Ising trimerized chain, with J₁, J₂ and h

Each cell of an infinite trimerized chain has spins a, b and c, each ±1. A prime marks a spin of the previous cell. The energy is the sum over cells of w = J₁(ab + bc) + J₂ac′ − h(a + b + c). Bound the least energy per cell, E₀, over all sequences, for (J₁, J₂, h) = (1, 1, 3), (3, 1, 4) and (2, 4, 5).

A sequence is a walk v → v′ on 8 states, the last cell, and w(x) is the cost of appending x. For any function u, u(v′) − u(v) telescopes, so E₀ ≥ min [w + u(v′) − u(v)] over all steps. Any cycle's mean cost is an upper bound, and the best u reaches the minimum mean cycle.

For (1, 1, 3), no step is cheaper than appending +++ to ++−, so E₀ ≥ 2 − 1 − 9 = −8. Howard's policy iteration chooses one step p from each state, at first the cheapest. It keeps the best cycle, reroutes the states that miss it, and solves u(v) = w − (cycle mean) + u(v′) along p. The next round takes the steps of least w + u(v′). The table gives each round's p, after rerouting, and its u.

v | w(+++) | w(++−) | w(+−+) | w(+−−) | w(−++) | w(−+−) | w(−−+) | w(−−−) | p₁ | u₁
+++ | −6 | −2 | −4 | 4 | −4 | 0 | 2 | 10 | +++ | 0
++− | −8 | −4 | −6 | 2 | −2 | 2 | 4 | 12 | +++ | −2
+−+ | −6 | −2 | −4 | 4 | −4 | 0 | 2 | 10 | +++ | 0
+−− | −8 | −4 | −6 | 2 | −2 | 2 | 4 | 12 | +++ | −2
−++ | −6 | −2 | −4 | 4 | −4 | 0 | 2 | 10 | +++ | 0
−+− | −8 | −4 | −6 | 2 | −2 | 2 | 4 | 12 | +++ | −2
−−+ | −6 | −2 | −4 | 4 | −4 | 0 | 2 | 10 | +++ | 0
−−− | −8 | −4 | −6 | 2 | −2 | 2 | 4 | 12 | +++ | −2

Round 1: repeating (+++) gives E₀ ≤ −6. Take u = u₁. Then no excess Δ = w + u(v′) − u(v) + 6 is negative:

v | u | Δ(+++) | Δ(++−) | Δ(+−+) | Δ(+−−) | Δ(−++) | Δ(−+−) | Δ(−−+) | Δ(−−−)
+++ | 0 | 0 | 2 | 2 | 8 | 2 | 4 | 8 | 14
++− | −2 | 0 | 2 | 2 | 8 | 6 | 8 | 12 | 18
+−+ | 0 | 0 | 2 | 2 | 8 | 2 | 4 | 8 | 14
+−− | −2 | 0 | 2 | 2 | 8 | 6 | 8 | 12 | 18
−++ | 0 | 0 | 2 | 2 | 8 | 2 | 4 | 8 | 14
−+− | −2 | 0 | 2 | 2 | 8 | 6 | 8 | 12 | 18
−−+ | 0 | 0 | 2 | 2 | 8 | 2 | 4 | 8 | 14
−−− | −2 | 0 | 2 | 2 | 8 | 6 | 8 | 12 | 18

Δ vanishes along +++ → +++, which repeats (+++), so E₀ = 2J₁ + J₂ − 3h = −6. No other cycle ties. A cheapest fault, …(+++) ++− +++ (+++)…, pays 2 on +++ → ++−. Now vary h ≥ 0 alone. As E₀ is concave, certificates at the crossings and limits (not shown) prove the whole table.

a ground state | E₀ | range
(+−+ −+−) | −3 | 0 ≤ h ≤ 2
(+++) | 3 − 3h | h ≥ 2

For (3, 1, 4), no step is cheaper than appending +−+ to ++−, so E₀ ≥ −6 − 1 − 4 = −11.

v | w(+++) | w(++−) | w(+−+) | w(+−−) | w(−++) | w(−+−) | w(−−+) | w(−−−) | p₁ | u₁
+++ | −5 | −3 | −9 | 5 | −5 | −3 | 3 | 17 | +−+ | 0
++− | −7 | −5 | −11 | 3 | −3 | −1 | 5 | 19 | +−+ | −2
+−+ | −5 | −3 | −9 | 5 | −5 | −3 | 3 | 17 | +−+ | 0
+−− | −7 | −5 | −11 | 3 | −3 | −1 | 5 | 19 | +−+ | −2
−++ | −5 | −3 | −9 | 5 | −5 | −3 | 3 | 17 | +−+ | 0
−+− | −7 | −5 | −11 | 3 | −3 | −1 | 5 | 19 | +−+ | −2
−−+ | −5 | −3 | −9 | 5 | −5 | −3 | 3 | 17 | +−+ | 0
−−− | −7 | −5 | −11 | 3 | −3 | −1 | 5 | 19 | +−+ | −2

Round 1: repeating (+−+) gives E₀ ≤ −9. Take u = u₁. Then no excess Δ = w + u(v′) − u(v) + 9 is negative:

v | u | Δ(+++) | Δ(++−) | Δ(+−+) | Δ(+−−) | Δ(−++) | Δ(−+−) | Δ(−−+) | Δ(−−−)
+++ | 0 | 4 | 4 | 0 | 12 | 4 | 4 | 12 | 24
++− | −2 | 4 | 4 | 0 | 12 | 8 | 8 | 16 | 28
+−+ | 0 | 4 | 4 | 0 | 12 | 4 | 4 | 12 | 24
+−− | −2 | 4 | 4 | 0 | 12 | 8 | 8 | 16 | 28
−++ | 0 | 4 | 4 | 0 | 12 | 4 | 4 | 12 | 24
−+− | −2 | 4 | 4 | 0 | 12 | 8 | 8 | 16 | 28
−−+ | 0 | 4 | 4 | 0 | 12 | 4 | 4 | 12 | 24
−−− | −2 | 4 | 4 | 0 | 12 | 8 | 8 | 16 | 28

Δ vanishes along +−+ → +−+, which repeats (+−+), so E₀ = J₂ − 2J₁ − h = −9. No other cycle ties. A cheapest fault, …(+−+) +++ +−+ (+−+)…, pays 4 on +−+ → +++. Now vary h ≥ 0 alone.

a ground state | E₀ | range
(+−+ −+−) | −7 | 0 ≤ h ≤ 2
(+−+) | −5 − h | 2 ≤ h ≤ 6
(+++) | 7 − 3h | h ≥ 6

For (2, 4, 5), no step is cheaper than appending +++ to ++−, so E₀ ≥ 4 − 4 − 15 = −15.

v | w(+++) | w(++−) | w(+−+) | w(+−−) | w(−++) | w(−+−) | w(−−+) | w(−−−) | p₁ | u₁
+++ | −7 | −1 | −5 | 9 | −9 | −3 | 1 | 15 | −++ | 0
++− | −15 | −9 | −13 | 1 | −1 | 5 | 9 | 23 | +++ | −6
+−+ | −7 | −1 | −5 | 9 | −9 | −3 | 1 | 15 | −++ | 0
+−− | −15 | −9 | −13 | 1 | −1 | 5 | 9 | 23 | +++ | −6
−++ | −7 | −1 | −5 | 9 | −9 | −3 | 1 | 15 | −++ | 0
−+− | −15 | −9 | −13 | 1 | −1 | 5 | 9 | 23 | +++ | −6
−−+ | −7 | −1 | −5 | 9 | −9 | −3 | 1 | 15 | −++ | 0
−−− | −15 | −9 | −13 | 1 | −1 | 5 | 9 | 23 | +++ | −6

Round 1: repeating (−++) gives E₀ ≤ −9. Take u = u₁. Then no excess Δ = w + u(v′) − u(v) + 9 is negative:

v | u | Δ(+++) | Δ(++−) | Δ(+−+) | Δ(+−−) | Δ(−++) | Δ(−+−) | Δ(−−+) | Δ(−−−)
+++ | 0 | 2 | 2 | 4 | 12 | 0 | 0 | 10 | 18
++− | −6 | 0 | 0 | 2 | 10 | 14 | 14 | 24 | 32
+−+ | 0 | 2 | 2 | 4 | 12 | 0 | 0 | 10 | 18
+−− | −6 | 0 | 0 | 2 | 10 | 14 | 14 | 24 | 32
−++ | 0 | 2 | 2 | 4 | 12 | 0 | 0 | 10 | 18
−+− | −6 | 0 | 0 | 2 | 10 | 14 | 14 | 24 | 32
−−+ | 0 | 2 | 2 | 4 | 12 | 0 | 0 | 10 | 18
−−− | −6 | 0 | 0 | 2 | 10 | 14 | 14 | 24 | 32

Δ vanishes along ++− → ++−, which repeats (++−), so E₀ = −J₂ − h = −9. Other cycles, such as (−++), (+++ −+−), (+++ −++ −+−) and (+++ −+− ++−), have no excess either. In all, 8 steps on 4 states lie on such cycles. The largest eigenvalue of their adjacency matrix is 2, whose logarithm, 0.693, is the residual entropy per cell. Now vary h ≥ 0 alone.

a ground state | E₀ | range
(+−+ −+−) | −8 | 0 ≤ h ≤ 4
(++−) | −4 − h | 4 ≤ h ≤ 6
(+++) | 8 − 3h | h ≥ 6